Slicing a planar region

A particle is confined by hard walls to |x| < 1 and 0 < y < w, where w = 1 − x²/2 − x⁴/2. Enclose the lowest eigenvalue E₀ of −∇².

Bounds are rounded outwards (lower ones down, upper ones up), and the constants 5.78 and 49/5 are rounded down. Gaps and percentages come from the rounded numbers as printed.

As
  1 − w = x²/2 + x⁴/2 ≥ 0
the region fits in a rectangle, and E₀ ≥ π²(1/4 + 1) = 5π²/4 > 12.33. The region's area is 2 − 1/3 − 1/5 = 22/15, so by Faber–Krahn, with the unit disc's level above 5.78, E₀ ≥ 5.78π/(22/15) = 867π/220 > 12.38.

Each vertical slice costs at least π²/w², and π² > 49/5. So for any f(x) > 0, E₀ ≥ inf U with U = 49/(5w²) − f″/f.

f = e^(−2x²) has −f″/f = 4 − 16x², and
  (1 − x)²(1 + x)²(2 + x²)²(U − 13) = 16/5 − 28x² + 91x⁴ + 30x⁶ − 41x⁸ − 16x¹⁰ = (245/4)(x² − 8/35)² + x⁴(1 − x²)(27 + 57x² + 16x⁴) + 11x⁴/4 ≥ 0
so E₀ ≥ 13.

f = (1 − x²)e^(−x²) has −f″/f = −2(2 − 7x² + 2x⁴)/((1 + x)(x − 1)), and
  (1 − x)²(1 + x)²(2 + x²)²(U − 55/4) = 1/5 − x² + 181x⁴/4 + 21x⁶/2 − 47x⁸/4 − 4x¹⁰ = (5/4)(x² − 2/5)² + x⁴(1 − x²)(21/4 + 63x²/4 + 4x⁴) + 155x⁴/4 ≥ 0
so E₀ ≥ 55/4 = 13.75.

The state g(x)√(2/w) sin(πy/w) has the energy ∫[g′² + π²g²/w² + (π²/3 + 1/4)g²w′²/w²] and the squared norm ∫g², if g(±1) = 0. For g = (1 − x²)²w = 1 − 5x²/2 + 3x⁴/2 + x⁶/2 − x⁸/2,
  ∫g′² = 50/3 − 24 + 12/7 + 152/9 − 78/11 − 48/13 + 32/15 = 118016/45045
  ∫g²/w² = 2 − 8/3 + 12/5 − 8/7 + 2/9 = 256/315
  ∫g²w′²/w² = 2/3 − 12/7 + 8/9 + 18/11 − 24/13 + 8/15 = 7424/45045
  ∫g² = 2 − 10/3 + 37/10 − 13/7 − 5/18 + 8/11 − 5/26 − 1/15 + 1/34 = 558592/765765
so E₀ ≤ [118016/45045 + 1856/45045 + π²(256/315 + 7424/135135)]/(558592/765765) < 15.39.

So 13.75 ≤ E₀ ≤ 15.39, a gap of 11% of E₀ itself. Numerically (uncertified) E₀ ≈ 15.325. On the same scale the lower bounds 12.33, 12.38, 13.00 and 13.75 miss it by 20%, 19%, 15% and 10%, and the upper by 0.42%.